9 repelling beads joined by 8 springs into a star with arms of 1, 2, 2 and 3 springs

Classical beads a to i move in three dimensions. Each of the springs ab, bc, cd, ce, cg, ef, gh, hi has the energy r²/2, and each of the 36 pairs of beads adds 1/r², r being their distance. Springs can cross. Enclose the lowest energy E₀.

Bounds are rounded outwards (lower ones down, upper ones up), the best c down, and energies in other dimensions up. Gaps come from the printed bounds.

For any w > 0, 1/r² ≥ m(w) − wr²/2 with m = √(2w), and equality at w = 2/r⁴. Giving each pair a weight w leaves Σ m(w) plus a quadratic form in the positions, with the matrix Ω = L − L(w), where L is the springs' graph Laplacian and L(w) that of the weights. So Ω ⪰ 0 proves E₀ ≥ Σ m(w).

Equal weights. The degrees are 1, 2, 4, 1, 2, 1, 2, 2, 1, and det(λ − L) = λ(λ² − 3λ + 1)(λ⁶ − 13λ⁵ + 62λ⁴ − 137λ³ + 144λ² − 65λ + 9). Its lowest nonzero root, 0.239759, must cover the eigenvalue 9w of L(w), so w = 0.02663 (rounded down) and E₀ ≥ 8.30.

Paths. There are 8, 10, 10, 6, 2 pairs at graph distances D = 1, 2, 3, 4, 5. Try w = c/D⁴. By Cauchy–Schwarz a pair's r² is at most D times the sum of r² along a shortest path, so it loads each spring there by c/D³, shared equally among such paths. The loads, divided by c, are
cg: 1 + 4/8 + 6/27 + 5/64 + 2/125 = 1.8163
bc ce: 1 + 4/8 + 5/27 + 3/64 + 1/125 = 1.7401
cd: 1 + 3/8 + 3/27 + 1/64 = 1.5017
gh: 1 + 2/8 + 4/27 + 5/64 + 2/125 = 1.4923
ab ef: 1 + 1/8 + 3/27 + 2/64 + 1/125 = 1.2754
hi: 1 + 1/8 + 1/27 + 3/64 + 2/125 = 1.2249
Loads up to 1 keep Ω ⪰ 0, so c ≈ 0.5506. The unrounded c gives m ≈ 1.0493, 0.2623, 0.1166, 0.0656, 0.0420 and E₀ ≥ 12.66. Testing Ω directly allows c = 0.6596, for 13.85.

Free weights. E is convex in the Gram matrix of the beads, so its minimum in 8 dimensions is easy to find, and its unrounded distances give the best w, here rounded down.
pairs | D | r | w | m
ab ef | 1 | 1.267 | 0.777 | 1.2466
bc ce | 1 | 1.432 | 0.476 | 0.9757
cd | 1 | 1.350 | 0.601 | 1.0964
cg | 1 | 1.454 | 0.447 | 0.9455
gh | 1 | 1.328 | 0.642 | 1.1331
hi | 1 | 1.249 | 0.822 | 1.2822
ac cf | 2 | 2.698 | 0.0377 | 0.2746
bd de | 2 | 2.211 | 0.0837 | 0.4091
be | 2 | 2.356 | 0.0648 | 0.3600
bg eg | 2 | 2.421 | 0.0581 | 0.3409
ch | 2 | 2.782 | 0.0334 | 0.2585
dg | 2 | 2.247 | 0.0784 | 0.3960
gi | 2 | 2.577 | 0.0453 | 0.3010
ad df | 3 | 3.303 | 0.0168 | 0.1833
ae bf | 3 | 3.474 | 0.0137 | 0.1655
ag fg | 3 | 3.561 | 0.0124 | 0.1575
bh eh | 3 | 3.617 | 0.0116 | 0.1523
ci | 3 | 4.030 | 0.00758 | 0.1231
dh | 3 | 3.404 | 0.0148 | 0.1720
af | 4 | 4.441 | 0.00513 | 0.1013
ah fh | 4 | 4.625 | 0.00437 | 0.0935
bi ei | 4 | 4.806 | 0.00374 | 0.0865
di | 4 | 4.575 | 0.00456 | 0.0955
ai fi | 5 | 5.728 | 0.00185 | 0.0608
Ω has the diagonal 0.131, 0.511, 1.884, 0.1, 0.511, 0.131, 0.646, 0.456, 0.109, and exact elimination finds only the positive pivots 0.131, 0.132, 0.270, 0.002, 0.265, 0.0007, 0.09, 0.006. So E₀ ≥ 14.5572. Weights of 14 digits (<0.01 s) give 14.566071, and with the best of 150 descents in 3D,
14.566071 ≤ E₀ ≤ 14.566072.

Relative to the upper bound, the gap is 43% with equal weights, 13% with paths, 4.9% with the best c and under 0.0001% with free weights. The relaxed optimum spans 3 dimensions (numerically), with Σx² = 27.9, 12.6, 3.49 along its principal axes. The best energies found in 1D (23.0072) and in 2D (14.7690) obey the same bound.